Adsorbed layer on the triangular lattice, with V₁, V₂ and V₃

The infinite triangular lattice consists of the integer points (x, y), with metric R² = x² + xy + y². Each site has an occupation n = 0 or 1, and H = Σ V nᵢnⱼ, counting each pair once, with couplings labelled by symmetry class. The particles model adatoms on the fcc hollow sites of a (111) face, ignoring any lower symmetry of the substrate.

class | R² | example | pairs per site
1 | 1 | (0,0) to (1,0) | 3
2 | 3 | (0,0) to (1,1) | 3
3 | 4 | (0,0) to (2,0) | 3

Bound the least energy per site E₀ at each coverage θ from 0 to 1/3, for (V₁, V₂, V₃) = (8, 3, 8).

With spatial averages θ = ⟨n⟩ and P = ⟨nᵢnⱼ⟩, the energy per site is E = 3V₁P₁ + 3V₂P₂ + 3V₃P₃. An inequality that holds in every state of a small cluster can be averaged over all the cluster's symmetry images. That makes it a linear constraint on these moments in any configuration, periodic or not. Below, a, b, c, … are the values on a cluster's sites, in order, and brackets give the classes of their pairs. Coexisting domains of two structures attain the chord between their points (θ, E). Kanamori's method proves a chord to be E₀ by writing E minus the chord as a sum of nonnegative terms.

For (8, 3, 8), E = 24P₁ + 9P₂ + 24P₃. A search of periodic cells suggests these structures, with moments (θ, P₁, P₂, P₃):
I: the empty lattice; (0, 0, 0, 0); E = 0
II: particles only where 2x − y ≡ 0 mod 7 (7-site √7×√7 cell); (1/7, 0, 0, 0); E = 0
III: particles only where x − y ≡ 0 mod 5 (5-site cell); (1/5, 0, 1/15, 0); E = 3/5
IV: particles only where 2x − y ≡ 0, 3 mod 8 (8-site cell); (1/4, 1/24, 1/24, 0); E = 11/8
V: particles only where 11x − y ≡ 0, 1, 5, 10, 14, 17, 21, 26 mod 30 (30-site cell); (4/15, 2/45, 1/15, 0); E = 5/3
VI: particles only where x − y ≡ 0 mod 3 (3-site √3×√3 cell); (1/3, 0, 1/3, 0); E = 3

Chord I–II is exact, as E = 24P₁ + 9P₂ + 24P₃ ≥ 0.
On the centred hexagon a (1,0), b (2,0), c (0,1), d (1,1), e (2,1), f (0,2), g (1,2) [ab, ac, ad, bd, be, cd, cf, de, df, dg, eg, fg in class 1; ae, af, bc, bg, cg, ef in 2; ag, bf, ce in 3], the integer N = a+b+c+d+e+f+g has ⟨N⟩ = 7θ and ⟨N²⟩ = 7θ + 24P₁ + 12P₂ + 6P₃, so (N−1)(N−2) ≥ 0 gives L₁ = 1 − 7θ + 12P₁ + 6P₂ + 3P₃ ≥ 0.
Chord II–III is exact, as E − ((21/2)θ − 3/2) = (3/2)L₁ + 6P₁ + (39/2)P₃ ≥ 0.
On the 6-site cluster a (0,0), b (1,0), c (2,0), d (0,1), e (1,1), f (0,2) [ab, ad, bc, bd, be, ce, de, df, ef in 1; ae, bf, cd in 2; ac, af, cf in 3], N = a+b+c+d+e+f has ⟨N⟩ = 6θ and ⟨N²⟩ = 6θ + 18P₁ + 6P₂ + 6P₃, so (N−1)(N−2) ≥ 0 gives L₂ = 1 − 6θ + 9P₁ + 3P₂ + 3P₃ ≥ 0.
Chord III–IV is exact, as E − ((31/2)θ − 5/2) = (1/2)L₁ + 2L₂ + (33/2)P₃ ≥ 0.
On a (2,−1), b (0,0), c (1,0), d (2,0), e (3,0), f (0,1), g (1,1), k (2,1), l (−1,2), m (0,2), o (1,2), p (2,2), r (0,3), add these lines, whose means follow the arrows:
  −(a + b + e + l + p + r) − 4(c + d + f + g + k + m + o) → −34θ
  3(cd + cf + dk + fm + ko + mo) + 2(cg + dg + fg + gk + gm + go) + ac + ad + bc + bf + de + ek + fl + kp + lm + mr + op + or → 42P₁
  2(ck + cm + df + do + fo + km) + ag + bg + eg + gl + gp + gr → 18P₂
  2(co + dm + fk) + af + ak + bd + bm + ce + cl + dp + eo + fr + kr + lo + mp → 18P₃
Over 2¹³ states the least sum is −6, so L₃ = 3 − 17θ + 21P₁ + 9P₂ + 9P₃ ≥ 0.
Chord IV–V is exact, as E − ((35/2)θ − 3) = (3/2)L₂ + (1/2)L₃ + 15P₃ ≥ 0.
On a cluster of 15 sites, optimized weights (not listed), checked on all 2¹⁵ states, give L₄ = 20 − 108θ + 126P₁ + 48P₂ + 81P₃ ≥ 0.
Chord V–VI is exact, as E − (20θ − 11/3) = (1/3)L₂ + (1/6)L₄ + (19/2)P₃ ≥ 0.

So at chemical potential μ the ground state has θ = 1/7 for 0 < μ < 21/2, θ = 1/5 for 21/2 < μ < 31/2, θ = 1/4 for 31/2 < μ < 35/2 and θ = 4/15 for 35/2 < μ < 20. A linear program at fixed θ also bounds E₀, starting from the range that the one-site moment leaves each term alone (Fréchet's inequalities). The table gives its bound at the θ of II, III, IV, V and VI as larger clusters are admitted, and the worst gap there, relative to the 10/3 by which VI beats a random arrangement with the same θ, which has E = 19/3.

θ | 1/7 | 1/5 | 1/4 | 4/15 | 1/3 | gap
each term alone (Fréchet) | 0 | 0 | 0 | 0 | 0 | 90%
plus L on ≤ 6 sites | 0 | 8/15 | 4/3 | 8/5 | 8/3 | 10%
plus L on ≤ 7 sites | 0 | 3/5 | 11/8 | 49/30 | 8/3 | 10%
plus L on ≤ 13 sites | 0 | 3/5 | 11/8 | 5/3 | 17/6 | 5.0%
plus L on ≤ 15 sites | 0 | 3/5 | 11/8 | 5/3 | 3 | 0

The searches whose results were kept took 0.8 s.